A dilute three-dimensional Bose gas with two repulsive steps

Spinless bosons fill space, with ħ = mass = 1 and a pair potential v(r) that is 100 up to r = 0.7, 25 up to r = 1 and 0 beyond. We bound the ground-state energy per particle, e, in the thermodynamic limit, at the densities n = 0.00002, n = 2×10⁻⁷, n = 10⁻¹⁰ and n = 5×10⁻¹³.

Bounds on e are rounded outwards (lower ones down, upper ones up), and the gaps between them come from the printed numbers. Each k² is rounded down.

Solve ∇²f = vf outwards, with sinh(κr)/r and cosh(κr)/r, κ = √v: κ = 10 gives f′/f = 8.571 at r = 0.7 and κ = 5 gives f′/f = 4.1688 at r = 1. Matching 1 − a/r gives the scattering length a = 4.1688/5.1688 = 0.80653. Energies marked * are in units of the dilute limit, 2πna. The mean field would give e* ≤ 20.965.

Dyson's lemma. If −∇²f + vf = k²f has f > 0 and f′ ≥ 0 up to R, then integrating along rays in the other particles' Voronoi cells gives H ≥ k²X/2, where X counts the particles with a neighbour within R. The others form a packing, so their share is at most √2/(nR³) (Hales), and e ≥ k²(1 − share)/2.

From above, take such an f with f′(b) just above 0, scaled to 1 from b on. Its product over pairs has e = (n/2)∫g(v − ½∇²ln f) (Jackson–Feenberg). The bracket is nonnegative, and as f ≤ 1 the pair distribution obeys g ≤ f²/(1 − h)², with h = n∫(1 − f²). So e ≤ e₂/(1 − h)², where e₂ = (n/2)∫(f′² + vf²).

Quantity | n = 0.00002 | n = 2×10⁻⁷ | n = 10⁻¹⁰ | n = 5×10⁻¹³
na³ | 0.0000105 | 1.05×10⁻⁷ | 5.25×10⁻¹¹ | 2.62×10⁻¹³
R | 51 | 230 | 3200 | 19000
k² | 0.0000187 | 2×10⁻⁷ | 7.38×10⁻¹¹ | 3.52×10⁻¹³
packed share | 0.533 | 0.581 | 0.432 | 0.412
e* ≥ | 0.0430 | 0.0413 | 0.0413 | 0.0408
b | 20 | 80 | 1000 | 6000
h | 0.0166 | 0.00261 | 0.000203 | 0.0000365
e₂* | 1.0504 | 1.0122 | 1.00097 | 1.0002
e* ≤ | 1.0862 | 1.0176 | 1.0014 | 1.0003

Cells (Lieb–Yngvason). In Neumann cells of side ℓ, keep a share η of the kinetic energy, with gap Δ = ηπ²/(2ℓ²), and turn the rest into UX, with U = (1 − η)k²/2. In the constant state |0⟩ of p particles, let q be the chance that a pair is within R, and q₀ ≤ 1 its value without walls. Then ⟨X⟩ ≥ x = p(q/q₀)(1 − (1 − q₀)^(p−1)), and counting pairs gives ⟨X²⟩/⟨X⟩ ≤ w = min(p, p(p − 1)q[2 + (p − 2)(4q₀ + (p − 3)q)]/x). Since X ≥ X|0⟩⟨0|X/⟨X⟩, the cell's energy Eₚ is at least the smaller root of E² − (Δ + Uw)E + ΔUx, and E₁ = 0. If Eₚ ≥ μp − c up to a p at which Eₚ ≥ μp, superadditivity extends that to all p, and e ≥ μ − c/(nℓ³). The tables show a few p, and their x, w and Eₚ* use unrounded inputs.

n = 0.00002: ℓ = 47, R = 20, k² = 0.000325 and η = 0.3 give Δ* = 6.61, U* = 1.12 and q = 0.1896. Take μ* = 0.3286.
p | 2 | 4 | 6
x | 0.3792 | 1.620 | 3.022
w | 2.000 | 4.000 | 6.000
Eₚ* | 0.3300 | 1.216 | 1.972
Eₚ* − μ*p | −0.3272 | −0.0984 | 0.0004
The worst of all p ≤ 6 is p = 1, so e* ≥ 0.3286 − 0.3286/2.07646, which certifies 0.170.

n = 2×10⁻⁷: ℓ = 270, R = 74, k² = 0.00000609 and η = 0.33 give Δ* = 22.0, U* = 2.01 and q = 0.06205. Take μ* = 0.5141.
p | 2 | 3 | 10 | 16
x | 0.1241 | 0.3563 | 4.000 | 8.536
w | 2.000 | 2.451 | 10.00 | 16.00
Eₚ* | 0.2130 | 0.5993 | 4.741 | 8.230
Eₚ* − μ*p | −0.8152 | −0.943 | −0.4 | 0.0044
The worst of all p ≤ 16 is p = 3, so e* ≥ 0.5141 − 0.943/3.9366, which certifies 0.274.

n = 10⁻¹⁰: ℓ = 4600, R = 690, k² = 7.38×10⁻⁹ and η = 0.18 give Δ* = 82.8, U* = 5.97 and q = 0.01187. Take μ* = 0.9788.
p | 2 | 5 | 10 | 19 | 27
x | 0.02374 | 0.2324 | 1.010 | 3.607 | 7.015
w | 2.000 | 2.289 | 3.298 | 6.968 | 12.52
Eₚ* | 0.1241 | 1.206 | 5.129 | 16.53 | 26.46
Eₚ* − μ*p | −1.8335 | −3.688 | −4.659 | −2.0672 | 0.0324
The worst of all p ≤ 27 is p = 10, so e* ≥ 0.9788 − 4.659/9.7336, which certifies 0.500.

n = 5×10⁻¹³: ℓ = 34000, R = 3600, k² = 5.18×10⁻¹¹ and η = 0.11 give Δ* = 185, U* = 9.10 and q = 0.004401. Take μ* = 1.25109.
p | 2 | 10 | 20 | 39 | 57
x | 0.008802 | 0.3883 | 1.600 | 5.957 | 12.29
w | 2.000 | 2.454 | 3.873 | 9.415 | 18.48
Eₚ* | 0.0729445 | 3.20224 | 12.9931 | 44.3069 | 74.1908
Eₚ* − μ*p | −2.4292355 | −9.30866 | −12.0287 | −4.48561 | 2.87867
The worst of all p ≤ 57 is p = 20, so e* ≥ 1.25109 − 12.0287/19.652, which certifies 0.639.

Result | n = 0.00002 | n = 2×10⁻⁷ | n = 10⁻¹⁰ | n = 5×10⁻¹³
e* ≥, cells reoptimized for Temple's Ux(Δ − Uw)/(Δ − Ux) | 0.147 | 0.244 | 0.481 | 0.630
best gap/upper bound | 84% | 73% | 50% | 36%